Temple and Schur bounds for Cr₃Ni as a three-armed star

Site 1 is Ni²⁺ (s = 1); sites 2, 3, 4 are Cr³⁺ (s = 3/2). H = Σ J Sᵢ·Sⱼ over 3 bonds (model values, cm⁻¹):
J = 10 on 1–2, 1–3
J = 9 on 1–4
Bound E(S), the lowest energy of total spin S, and find the ground state's spin.

Bounds are rounded outwards (lower ones down, upper ones up), and the squared elements w and the terms of Schur's sum are rounded up. Errors and differences come from the printed numbers.

With S(…) summing spins, H is H₀ = 10 S₁·S(2,3,4) plus V = −S₁·S₄. If S(2,4) and S(2,3,4) have spins a and b, H₀ has Kambe's levels ε = −5 b(b+1) + 5 S(S+1) − 10. Also −S₁·S₄ ≥ −1×(3/2) = −1.5.

By Weyl, a sector's nth level is at least its nth ε − 1.5; ρ is this bound for n = 2. Its first Kambe state has ⟨H⟩ = η ≥ E, where each bond of V adds J × projection factors × the dot product of the groups it joins. V's squared elements w to other states follow from 6j symbols, and only nonzero ones are listed. Temple gives E ≥ η − Σw/(ρ − η) if η < ρ. The Schur complement gives E ≥ L if L < ρ and Σ w/(ε − 1.5 − L) ≤ η − L.

S = 7/2, 6 multiplets: (a, b) = (3, 9/2) at ε = −55, (2, 7/2) at −10, (3, 7/2) at −10, (1, 5/2) at 25, …
  η = −55 − 1×(1/3)×(−11/2) = −319/6, between −53.1666667 and −53.1666666, and ρ = −11.5.
  To (2, 7/2) at −10: w < 0.729167
  To (3, 7/2) at −10: w < 0.243056
  Temple: E ≥ −53.1666667 − 0.972223/41.6666666 ≥ −53.19001.
  Schur: L = −53.18999 works, as 0.729167/41.68999 + 0.243056/41.68999 ≤ 0.0174903 + 0.0058301 = 0.0233204 ≤ 0.0233233.

S = 5/2, 9 multiplets: (a, b) = (2, 7/2) at ε = −45, (3, 7/2) at −45, (1, 5/2) at −10, (2, 5/2) at −10, …
  η = −45 − 1×(2/7)×(−9/2) = −306/7, between −43.71429 and −43.71428. The lowest ε is degenerate, so Weyl's E ≥ −46.5 stands.

Diagonalization certifies −53.1890678 ≤ E(7/2) ≤ −53.1890677. Errors from that upper end, relative to η − E ≈ −53.1666666 + 53.1890677 = 0.0224011, with Schur and Ritz keeping the lowest Kambe states exactly:
  Weyl: ≥ −56.5 (14780%)
  Temple: ≥ −53.19001 (4.2%)
  1 state: ≥ −53.18999 (4.1%), ≤ −53.1666666 (100%)
  3 states: ≥ −53.1890680 (<0.01%), ≤ −53.189054 (0.061%)
With the true second level, about −9.7990, in place of ρ, Temple's formula would give −53.1666666 − 0.972223/43.3676666 ≈ −53.189085, an error of 0.077%.

For other spins Weyl gives E(3/2) ≥ −36.5 from (1, 5/2), E(1/2) ≥ −26.5 from (0, 3/2), E(9/2) ≥ −11.5 from (3, 9/2), and no less for the rest. So S = 7/2 is lowest, by between −46.5 + 53.1890677 = 6.6890677 and −43.71428 + 53.1890678 = 9.4747878 cm⁻¹.